An electron in a 135° sector with a harmonic potential and a Robin wall: Temple and Lehmann bounds

In effective atomic units, H = −½∇² + 2r² acts in the 2D continuum region r < 1.5, 0 < φ < 3π/4, with ∂ψ/∂r = −0.25ψ at r = 1.5 and ψ = 0 on the flat part of the boundary. The wave function is regular at r = 0. Enclose E, the lowest level with the angular factor sin(4φ/3). Levels are counted within that sector.

Bounds, including intermediate ones, are rounded outwards (lower ones down, upper ones up). Gaps and percentages come from the printed numbers.

If E < ρ ≤ E₂, the second level, then (H − E)(H − ρ) ≥ 0. That gives Temple's E ≥ ⟨H⟩ − variance/(ρ − ⟨H⟩) whenever ⟨H⟩ < ρ. Since 2r² ≥ 0, and the second level without it is at least 7.649, E₂ ≥ 7.649. Rounding down, take ρ = 7.6.

The angular factor is an eigenfunction of the angular Laplacian with eigenvalue −16/9. Put r = 1.5x and write the radial function as r^(4/3) f(x). On 0 < x < 1,
  Hf = [−12x f″ − 44f′ + 243x³ f]/(54x).
The measure is x^(11/3) dx, and f needs f′(1) = −(41/24)f(1). The first three basis functions are
  f₁ = 89 − 41x²,  Hf₁ = 2296/27 + (801/2)x² − (369/2)x⁴
  f₂ = 137x² − 89x⁴,  Hf₂ = −7672/27 + (14240/27)x² + (1233/2)x⁴ − (801/2)x⁶
  f₃ = 185x⁴ − 137x⁶,  Hf₃ = −(29600/27)x² + (14248/9)x⁴ + (1665/2)x⁶ − (1233/2)x⁸
i, j | ⟨fᵢ, fⱼ⟩ | ⟨fᵢ, Hfⱼ⟩ | ⟨Hfᵢ, Hfⱼ⟩
1, 1 | 724923/910 | 13999651/4160 | ≈15486.4608
1, 2 | 1266651/2080 | 110270223/39520 | ≈15177.2199
2, 2 | 1995003/3952 | 2347756003/869440 | ≈18924.1783
1, 3 | 1932795/3952 | 411452759/173888 | ≈14570.0356
2, 3 | 2847771/6688 | 341360531/135850 | ≈21064.3502
3, 3 | 3887163/10450 | 294554613/117040 | ≈26763.9012

Alone, f₁ has ⟨H⟩ ≈ 4.224 and variance 1.594. Subtracting 1.594/3.376 ≈ 0.472 gives E ≥ 3.752.
The 2×2 secular equation ε² − 14.4292ε + 41.5958 ≈ 0 has roots 3.9813 and 10.448 (rounded up), so E ≤ 3.9813. Lehmann's vector, which maximizes the Temple bound, is near
  f = 5f₁ − 2f₂ = 445 − 479x² + 178x⁴,
  Hf = 26824/27 + (51175/54)x² − (4311/2)x⁴ + 801x⁶,
with ⟨H⟩ ≈ 4.0110 and variance 0.2426. Subtracting 0.2426/3.589 ≈ 0.0676 gives E ≥ 3.9434.
The 3×3 secular equation ε³ − 38.1305ε² + 370.023ε − 930.469 ≈ 0 has roots 3.9690, 9.5102 and 24.652 (rounded up), so E ≤ 3.9690. Lehmann's vector is near
  f = 11f₁ − 8f₂ + 2f₃ = 979 − 1547x² + 1082x⁴ − 274x⁶,
  Hf = 86632/27 − (108343/54)x² − (68315/18)x⁴ + 4869x⁶ − 1233x⁸,
with ⟨H⟩ ≈ 3.970978 and variance 0.02003. Subtracting 0.02003/3.629 ≈ 0.005519 gives E ≥ 3.96545.

More polynomials close the gap, which is given relative to Δ = E₂ − E ≈ 5.47:
functions | Ritz upper | Temple with Ritz's vector | Lehmann lower | gap/Δ | seconds
1 | 4.23 | 3.75 | 3.75 | 0.088 | 0.001
2 | 3.982 | 3.913 | 3.944 | 0.0069 | 0.002
3 | 3.9690 | 3.9635 | 3.9656 | 6.2e-4 | 0.003
4 | 3.96851 | 3.96833 | 3.96839 | 2.2e-5 | 0.005
6 | 3.968496967 | 3.968496925 | 3.968496944 | 4.2e-9 | 0.008

The lower bound that each floor gives, with three functions (the last is min Hψ/ψ for a polynomial with one node):
floor | ρ | Lehmann
potential's minimum | 7.649 | 3.96574
local energy | 9.43 | 3.96843
At ρ = 7.6, raising the lower bound from 3.9656 to 3.968496944 closes 85% of the 3-function gap.

Local-energy bounds on the same level as the outer wall moves:
outer wall's r | lower | upper
1.05 | 4.0177 | 4.0178
1.35 | 3.8327 | 3.8328
1.5 | 3.9684 | 3.9685
1.95 | 4.5052 | 4.5053
Enlarging the cavity from 1.35 to 1.5 raises the level, which couldn't happen with ψ = 0 on that wall.